A particle in a convex quadrilateral

The vertices are A(0, 0), B(3, 0), C(7, 2) and D(3, 2). Bound the lowest eigenvalue λ of the continuum −∇² with hard walls.

Bounds are rounded outwards (lower ones down, upper ones up), and mean energies are rounded up. Gaps and errors come from the printed bounds.

Each side has a linear function d that vanishes on it, and a point's distance from it is d/|∇d|.

side | function | length | value at (3, 1) | length/distance
AB | d₁ = y | 3 | 1 | 3
BC | d₂ = 2y + 3 − x | 2√5 | 2 | 5
CD | d₃ = 2 − y | 4 | 1 | 4
DA | d₄ = 2x − 3y | √13 | 3 | 13/3

The area is S = 7, the perimeter P = 15.0777, and the last column adds up to Q = 16.3333. As 2d₂ + d₃ + d₄ = 8, the inradius is R ≤ 8/(2√5 + 1 + √13) ≤ 0.8813. With j = 2.4048255… the first zero of J₀, the classical inequalities for convex regions give:

name | inequality | bound
Hersch | λ ≥ (π/2R)² | 3.176
Makai | λ ≥ (πP/4S)² | 2.861
Faber–Krahn | λ ≥ πj²/S | 2.595
Pólya–Szegő | λ ≤ j²Q/2S | 6.748
Pólya | λ ≤ (πP/2S)² | 11.45

Next, |∇ψ|² = (1/13)(2∂xψ + 3∂yψ)² + (1/13)(3∂xψ − 2∂yψ)². The longest chords in these directions are (2/3)×(2, 3) (between D and (5/3, 0)) and (4/7)×(3, −2) (between D and (33/7, 6/7)). On a chord t×v, the squared derivative along v costs at least π²/t², so λ ≥ π²(9/52 + 49/208) ≥ 4.033.

Barta's bound is the infimum of −∇²φ/φ for a positive φ. With φ = d₂ d₃^0.2 d₄^0.8 that ratio is

0.16/d₃² + 2.08/d₄² + 0.8/(d₂d₃) + 12.8/(d₂d₄) − 0.96/(d₃d₄).

Exact Bernstein coefficients on 24 triangles show it to be at least 2.56. At (3.3, 1.1), where d = (1.1, 1.9, 0.9, 3.3), it is 2.575. This bound is below Hersch's.

Crouzeix–Raviart elements prove λ₂ ≥ 7.41, so Temple's bound is mean − variance/(7.41 − mean). The trial states are d₁d₂d₃d₄ times a polynomial. The mean energy and variance below belong to the polynomial that is best for Temple, and Rayleigh's upper bound has its own.

degree | terms | mean | variance | Temple | Rayleigh | gap/Rayleigh | time
0 | 1 | 5.929 | 30.6 | no bound | 5.929 | – | 7 ms
1 | 3 | 5.669 | 24.9 | no bound | 5.667 | – | 9 ms
2 | 6 | 5.072 | 10.287 | 0.672 | 4.899 | 86% | 10 ms
4 | 15 | 4.849 | 5.947 | 2.526 | 4.650 | 46% | 20 ms
6 | 28 | 5.006 | 4.437 | 3.160 | 4.588 | 31% | 30 ms
8 | 45 | 5.429 | 3.737 | 3.542 | 4.5738 | 23% | 60 ms

Lehmann–Goerisch with 741 quintic finite-element functions gives 4.566251 ≤ λ ≤ 4.566255. Measured from the latter, Temple's error at degree 8 is about 140 times Rayleigh's. At B, with 153.4°, ψ grows as r^1.17, but these polynomials as r².